Frustration among ten commuting Pauli strings on five qubits

Each site has a spin ½ with Pauli matrices X, Y, Z, and a string is a product of these. Using the relations among its commuting terms, find the lowest eigenvalue E₀ of
  (a) H = −2Z₁X₂Z₃ + 3X₁Z₂X₅ + 3Y₁X₃Y₅ + 2Z₁Z₄Z₅ − 2X₂Y₄Y₅ − 2Z₃X₄X₅ + 3Z₁Y₂Y₃Z₄ − 2Y₁Z₂Z₄Y₅ − 3X₁X₃Z₄X₅ + 2Y₂X₃X₄Y₅
  (b) H = −3Z₁X₂X₃ − X₁Y₃Y₄ − Y₁Z₃Y₅ + 2Z₂Z₃X₄ − Y₂Y₃X₅ − 2X₃Z₄Z₅ − X₁Z₂X₃Z₄ + 3Y₁Y₂X₃Z₅ + Z₁X₂Z₄Z₅ − 3Z₁X₃Y₄Y₅
  (c) H = −X₁X₂Z₃ − 3Y₁Y₂Y₄ − 2Z₁Z₂X₅ + 2Y₁X₃Y₅ − 3X₁Z₄Z₅ − Z₂X₃Z₄ − Y₂Y₃Z₅ − X₂X₄Y₅ − Z₃Y₄X₅ + 2Z₁X₃Z₄X₅
  (d) H = X₁X₂X₅ − X₁Y₃Y₄ + Y₁Z₃Y₅ − 2Z₁Z₄Z₅ + X₂Z₃Z₄ + 3Y₂Y₃Z₅ + 3Z₂Y₄Y₅ + X₃X₄X₅ − 3X₁Z₃Z₄X₅ + 2X₂Y₃Y₄X₅

(a) Give each string the sign that H favours: g₁ = Z₁X₂Z₃, g₂ = −X₁Z₂X₅, g₃ = −Y₁X₃Y₅, g₄ = −Z₁Z₄Z₅, g₅ = X₂Y₄Y₅, g₆ = Z₃X₄X₅, g₇ = −Z₁Y₂Y₃Z₄, g₈ = Y₁Z₂Z₄Y₅, g₉ = X₁X₃Z₄X₅, g₁₀ = −Y₂X₃X₄Y₅. With the projectors uₖ = (1 − gₖ)/2,
  H = −24 + 4u₁ + 6u₂ + 6u₃ + 4u₄ + 4u₅ + 4u₆ + 6u₇ + 4u₈ + 6u₉ + 4u₁₀.

Where a product is −1, at least one factor is −1. Among the frustrated products are
  g₃g₄g₉ = (−X₁X₃Z₄X₅)(X₁X₃Z₄X₅) = −1, so u₃ + u₄ + u₉ ≥ 1
  g₂g₃g₅g₆g₇ = (−Z₁Z₂X₃Z₅)(X₂Y₄Y₅)(Z₃X₄X₅)(−Z₁Y₂Y₃Z₄) = (−Z₁Y₂X₃Y₄X₅)(Z₃X₄X₅)(−Z₁Y₂Y₃Z₄) = (Z₁Y₂Y₃Z₄)(−Z₁Y₂Y₃Z₄) = −1, so u₂ + u₃ + u₅ + u₆ + u₇ ≥ 1
  g₂g₆g₇g₈g₁₀ = (−X₁Z₂Z₃X₄)(−Z₁Y₂Y₃Z₄)(Y₁Z₂Z₄Y₅)(−Y₂X₃X₄Y₅) = (Y₁X₂X₃Y₄)(Y₁Z₂Z₄Y₅)(−Y₂X₃X₄Y₅) = (Y₂X₃X₄Y₅)(−Y₂X₃X₄Y₅) = −1, so u₂ + u₆ + u₇ + u₈ + u₁₀ ≥ 1
With weights 4, 2 and 2 they add up to 4u₂ + 6u₃ + 4u₄ + 2u₅ + 4u₆ + 4u₇ + 2u₈ + 4u₉ + 2u₁₀ ≥ 8. No coefficient exceeds H's, so E₀ ≥ −24 + 8 = −16.

The strings g₁, g₂, g₃, g₄ and g₅ are independent, so some state has g₁ = g₂ = g₃ = g₅ = 1, g₄ = −1. In it
  g₆ = g₁g₄g₅ = −1
  g₇ = −g₁g₂g₃g₄ = 1
  g₈ = −g₂g₄ = 1
  g₉ = −g₃g₄ = 1
  g₁₀ = −g₂g₃g₄g₅ = 1
It pays for g₄ and g₆, and has energy −24 + 4 + 4 = −16. The bounds meet, so E₀ = −16.

(b) Let g₁ = Z₁X₂X₃, g₂ = X₁Y₃Y₄, g₃ = Y₁Z₃Y₅, g₄ = −Z₂Z₃X₄, g₅ = Y₂Y₃X₅, g₆ = X₃Z₄Z₅, g₇ = X₁Z₂X₃Z₄, g₈ = −Y₁Y₂X₃Z₅, g₉ = −Z₁X₂Z₄Z₅, g₁₀ = Z₁X₃Y₄Y₅. Then
  H = −18 + 6u₁ + 2u₂ + 2u₃ + 4u₄ + 2u₅ + 4u₆ + 2u₇ + 6u₈ + 2u₉ + 6u₁₀.

Among the frustrated products are
  g₁g₆g₉ = (Z₁X₂Z₄Z₅)(−Z₁X₂Z₄Z₅) = −1, so u₁ + u₆ + u₉ ≥ 1
  g₂g₃g₁₀ = (−Z₁X₃Y₄Y₅)(Z₁X₃Y₄Y₅) = −1, so u₂ + u₃ + u₁₀ ≥ 1
  g₁g₆g₇g₈ = (Z₁X₂Z₄Z₅)(X₁Z₂X₃Z₄)(−Y₁Y₂X₃Z₅) = (Y₁Y₂X₃Z₅)(−Y₁Y₂X₃Z₅) = −1, so u₁ + u₆ + u₇ + u₈ ≥ 1
With weights 2, 2 and 2 they add up to 4u₁ + 2u₂ + 2u₃ + 4u₆ + 2u₇ + 2u₈ + 2u₉ + 2u₁₀ ≥ 6, so E₀ ≥ −18 + 6 = −12.

The strings g₁, g₂, g₃, g₄ and g₅ are independent, so some state has g₁ = g₃ = g₄ = g₅ = 1, g₂ = −1. In it
  g₆ = g₁g₂g₃g₄g₅ = −1
  g₇ = −g₂g₄ = 1
  g₈ = g₃g₅ = 1
  g₉ = −g₂g₃g₄g₅ = 1
  g₁₀ = −g₂g₃ = 1
It pays for g₂ and g₆, and has energy −18 + 2 + 4 = −12. The bounds meet, so E₀ = −12.

(c) Let g₁ = X₁X₂Z₃, g₂ = Y₁Y₂Y₄, g₃ = Z₁Z₂X₅, g₄ = −Y₁X₃Y₅, g₅ = X₁Z₄Z₅, g₆ = Z₂X₃Z₄, g₇ = Y₂Y₃Z₅, g₈ = X₂X₄Y₅, g₉ = Z₃Y₄X₅, g₁₀ = −Z₁X₃Z₄X₅. Then
  H = −17 + 2u₁ + 6u₂ + 4u₃ + 4u₄ + 6u₅ + 2u₆ + 2u₇ + 2u₈ + 2u₉ + 4u₁₀.

Among the frustrated products are
  g₃g₆g₁₀ = (Z₁X₃Z₄X₅)(−Z₁X₃Z₄X₅) = −1, so u₃ + u₆ + u₁₀ ≥ 1
  g₁g₃g₄g₇ = (−Y₁Y₂Z₃X₅)(−Y₁X₃Y₅)(Y₂Y₃Z₅) = (−Y₂Y₃Z₅)(Y₂Y₃Z₅) = −1, so u₁ + u₃ + u₄ + u₇ ≥ 1
With weights 2 and 2 they add up to 2u₁ + 4u₃ + 2u₄ + 2u₆ + 2u₇ + 2u₁₀ ≥ 4, so E₀ ≥ −17 + 4 = −13.

The strings g₁, g₂, g₃, g₄ and g₅ are independent, so some state has g₁ = g₂ = g₄ = g₅ = 1, g₃ = −1. In it
  g₆ = −g₃g₄g₅ = 1
  g₇ = −g₁g₃g₄ = 1
  g₈ = −g₂g₃g₅ = 1
  g₉ = −g₁g₂g₃ = 1
  g₁₀ = g₄g₅ = 1
It pays for g₃, and has energy −17 + 4 = −13. The bounds meet, so E₀ = −13.

(d) Let g₁ = −X₁X₂X₅, g₂ = X₁Y₃Y₄, g₃ = −Y₁Z₃Y₅, g₄ = Z₁Z₄Z₅, g₅ = −X₂Z₃Z₄, g₆ = −Y₂Y₃Z₅, g₇ = −Z₂Y₄Y₅, g₈ = −X₃X₄X₅, g₉ = X₁Z₃Z₄X₅, g₁₀ = −X₂Y₃Y₄X₅. Then
  H = −18 + 2u₁ + 2u₂ + 2u₃ + 4u₄ + 2u₅ + 6u₆ + 6u₇ + 2u₈ + 6u₉ + 4u₁₀.

Among the frustrated products are
  g₆g₇g₁₀ = (X₂Y₃Y₄X₅)(−X₂Y₃Y₄X₅) = −1, so u₆ + u₇ + u₁₀ ≥ 1
  g₁g₂g₆g₇ = (−X₂Y₃Y₄X₅)(−Y₂Y₃Z₅)(−Z₂Y₄Y₅) = (Z₂Y₄Y₅)(−Z₂Y₄Y₅) = −1, so u₁ + u₂ + u₆ + u₇ ≥ 1
With weights 4 and 2 they add up to 2u₁ + 2u₂ + 6u₆ + 6u₇ + 4u₁₀ ≥ 6, so E₀ ≥ −18 + 6 = −12.

The strings g₁, g₂, g₃, g₄ and g₆ are independent, so some state has g₁ = g₂ = g₃ = g₄ = g₆ = 1. In it
  g₅ = g₁g₃g₄ = 1
  g₇ = −g₁g₂g₆ = −1
  g₈ = g₂g₃g₄ = 1
  g₉ = g₃g₄ = 1
  g₁₀ = g₁g₂ = 1
It pays for g₇, and has energy −18 + 6 = −12. The bounds meet, so E₀ = −12.